The third electron miniband of an InGaAs-based superlattice with five layers in 17.3 nm

At zero in-plane momentum, an electron's envelope u(z) has H = −(d/dz) p (d/dz) + V, with p = (38.1/m) meV nm² for a relative mass m. These model layers repeat without end:

layer | material | d (nm) | V (meV) | m
1 | In0.52Al0.48As | 0.8 | 520 | 0.075
2 | In0.53Ga0.47As | 7 | 0 | 0.043
3 | InP | 1 | 240 | 0.08
4 | In0.52Al0.48As | 1.5 | 520 | 0.075
5 | In0.53Ga0.47As | 7 | 0 | 0.043

Enclose miniband 3 for all Bloch vectors, in meV.

All bounds are rounded outwards (lower ones down, upper ones up). Widths, gaps and percentages come from the printed bounds.

A free (Neumann) cut lets u jump, so it can only lower the levels. A hard (Dirichlet) one forces u = 0, and can only raise them. Neither leaves any dependence on the Bloch vector. Cutting all five interfaces leaves boxes with levels V + p(jπ/d)², from j = 0 if free and j = 1 if hard. Here p ≈ 508.0, 886.0, 476.25, 508.0, 886.0 and pπ²/d² ≈ 7834, 178.5, 4700, 2228, 178.5. Rounded outwards, the free levels start 0, 0, 178, 178 and the hard ones 179, 179, 714, 714.

Cutting through the middles of layers 1 and 4 leaves two wells.

between layers | lowest free levels ≥ | lowest hard levels ≤
1 and 4 | 50.1, 241.5, 569.9 | 92.9, 386.5, 885.8
4 and 1 | 50.1, 251.5 | 114.5, 464.7

Sorted, these put miniband 3 in [241.5, 386.5] and miniband 4 above 251.5, which doesn't separate them.

Each level is certified by a count. A layer's solution with end values u and w gives ⟨H − E⟩ = a(u² + w²) − 2buw, where q = √(|E − V|/p), a = pq cot qd and b = pq/sin qd (hyperbolic if E < V). Adding these forms gives an exact Schur complement, a cyclic matrix in which neighbouring interfaces couple by −b (the last by +b if u is antiperiodic). So the levels below E number Σ ⌊qd/π⌋, over layers with E > V, plus that matrix's negative pivots (Wittrick–Williams).

By Floquet theory the bottom of miniband 3 is the third periodic level. At E = 246.5, with p and q unrounded in the later columns:

layer | E − V | q | qd | a | b
1 | −273.5 | 0.7337 | 0.587 | 706.311 | 599.948
2 | 246.5 | 0.5274 | 3.692 | 761.321 | −893.320
3 | 6.5 | 0.1168 | 0.117 | 474.081 | 477.335
4 | −273.5 | 0.7337 | 1.101 | 465.510 | 278.857
5 | 246.5 | 0.5274 | 3.692 | 761.321 | −893.320

From the interface before layer 1, the diagonal is 1467.632, 1467.632, 1235.402, 939.591, 1226.831 and the corner entry 893.320. These rounded entries have pivots 1468, 1222, 583, 548, 0.43, of the same signs as the exact ones, so the count is 2 + 0 = 2 and the bottom is above 246.5.

The top of miniband 3 is the third antiperiodic level. At E = 289.5:

layer | E − V | q | qd | a | b
1 | −230.5 | 0.6736 | 0.539 | 695.31 | 605.28
2 | 289.5 | 0.5716 | 4.001 | 436.34 | −668.51
3 | 49.5 | 0.3224 | 0.322 | 459.63 | 484.60
4 | −230.5 | 0.6736 | 1.010 | 446.76 | 287.24
5 | 289.5 | 0.5716 | 4.001 | 436.34 | −668.51

From the interface before layer 1, the diagonal is 1131.65, 1131.65, 895.97, 906.39, 883.10 and the corner entry −668.51. These rounded entries have pivots 1132, 808, 343, 221, −3.0, of the same signs as the exact ones, so the count is 2 + 1 = 3 and the top is below 289.5.

Bisecting on the same count gives the levels for each choice of cut:

cut at | bottom ≥ | top ≤ | excess over the last row's width | time
every interface | 178 | 714 | 1150% | –
every barrier | 241.5 | 386.5 | 238% | 0.3 s
middle of layer 1 only | 244 | 349 | 145% | 85 ms on average
middle of layer 2 only | 109 | 292 | 327% | –
middle of layer 3 only | 237.1 | 306.8 | 63% | –
middle of layer 4 only | 246.15 | 289.96 | 2.2% | –
middle of layer 5 only | 104 | 325 | 415% | –
no cut | 246.53 | 289.41 | – | 64 ms

The free cut in layer 1 loses about 2.5 at the bottom. Adding γu² just after it and subtracting γu² just before it changes nothing in the uncut crystal, but makes the bound 245.98 at γ = 25, 246.53 at γ = 50 and 244.29 at γ = 100 meV nm. These γ are chosen from the uncut crystal's edge state, as about half, once and twice its p(du/dz)/u ≈ 50.3 there.

With no cut, the bottom is also at most 246.54 and the top at least 289.40, so the width lies in [42.86, 42.88]. Miniband 2 ends in [102.15, 102.16], so the gap below lies in [144.37, 144.39]. Miniband 4 starts in [353.28, 353.29], so the gap above lies in [63.87, 63.89].